Cutting a ring of 9 sites with bonds to first and second neighbours into fragments: lower bounds in the attractive Hubbard model

The nine sites have one orbital each, and the 18 bonds are 1–2–…–9, 1–3, 1–8, 1–9, 2–4, 2–9, 3–5, 4–6, 5–7, 6–8 and 7–9. The Hamiltonian is H = −t Σ hᵢⱼ + U Σ nᵢ↑nᵢ↓, where hᵢⱼ = Σσ (c†ᵢσ cⱼσ + h.c.) hops along a bond. Here t = −1 and U = −6, so energies are in units of |t|.

We bound E₀, the lowest energy of this finite lattice model with 11 electrons, using interacting pieces of at most five sites.

Bounds are rounded outwards (lower ones down, upper ones up). Gaps and percentages come from the printed numbers.

From above, the best determinant found gives −36.171 and a Lanczos vector of spin 1/2 over 10,584 determinants gives E₀ ≤ −38.193, with a hopping energy of −12.3. For a lower bound, put xᵢ = nᵢ − 1 and qᵢ = xᵢ²/2. Since Σxᵢ = 2, the on-site terms equal −6Σqᵢ − 6, and any multiple μ(Σxᵢ − 2) can be subtracted. If H is cut into pieces, E₀ is at least the sum of their lowest eigenvalues, each taken over all electron numbers N and spins S (Anderson's bound).

Start with the stars (a site and its neighbours). Each term is shared equally among those of the nine pieces that contain it. Here μ = 0, which leaves a constant of −6. Like pieces share a row.

piece | how many | N, S | energy ≥
0.25(h₁₂ + h₂₃ + h₃₄ + h₄₅) + (1/3)(h₁₃ + h₂₄ + h₃₅) − 1.2(q₁ + q₂ + q₃ + q₄ + q₅) | 9 | 6, 0 | −3.998

So E₀ ≥ −6 − 9×3.998 = −41.982. The pieces' ground states disagree: ⟨h₁₃⟩ is −0.81 in {1, 2, 3, 4, 5} but −0.63 in {1, 2, 3, 4, 9} (the symmetry-averaged trial state has −0.63), and ⟨q₁⟩ is 0.371 in {1, 2, 3, 8, 9} but 0.413 in {1, 6, 7, 8, 9} (the trial state has 0.368). Moving a little of a term to the piece where it contributes the higher energy raises the sum.

The next table tunes the shares, then adds a free-electron piece that spans the whole graph (its minimum is −Σ|one-electron levels|), and then lets overlapping pieces trade terms Sᵢ·Sⱼ, xᵢxⱼ and longer hops that cancel in the sum. Each entry has its own tuned μ.

pieces | how many | sites in each | equal | tuned | free piece | trades | gap/hopping energy | seconds
bonds | 18 | 2 | −52.41 | −52.41 | −46.16 | −46.16 | 65% | 0.1
stars | 9 | 5 | −41.94 | −41.04 | −41.04 | −40.84 | 22% | 0.5
connected triples | 36 | 3 | −48.92 | −46.48 | −44.41 | −44.05 | 48% | 0.5
triangles | 9 | 3 | −47.56 | −46.61 | −44.41 | −44.41 | 51% | 0.1
connected sets of four | 72 | 4 | −47.01 | −42.79 | −42.50 | −42.18 | 32% | 2.0
fused triangles (joined in pairs where they share a bond) | 9 | 4 | −43.42 | −42.96 | −42.50 | −42.40 | 34% | 0.2

For the stars, the three steps remove 24%, 0% and 5% of the equal shares' gap.

Here is a whole certificate on the stars, with the shares from the column “tuned” rounded. Here μ = 0, which leaves a constant of −6. Copies are images under the symmetries of H. A piece's slack is its mean in the symmetry-averaged trial state less its bound.

piece | copies | N, S | energy ≥ | slack
0.1(h₁₂ + h₄₅) + 0.35(h₁₃ + h₃₅) + 0.4(h₂₃ + h₃₄) + 0.3h₂₄ + 0.05(q₁ + q₅) − 1.15(q₂ + q₄) − 3.8q₃ − 0.05(x₁ + x₅) + 0.05(x₂ + x₄) | 9 | 6, 0 | −3.917 | 0.340

So E₀ ≥ −6 − 9×3.917 = −41.253. The best entry in the table of all the cuts gives −40.84 ≤ E₀ ≤ −38.193.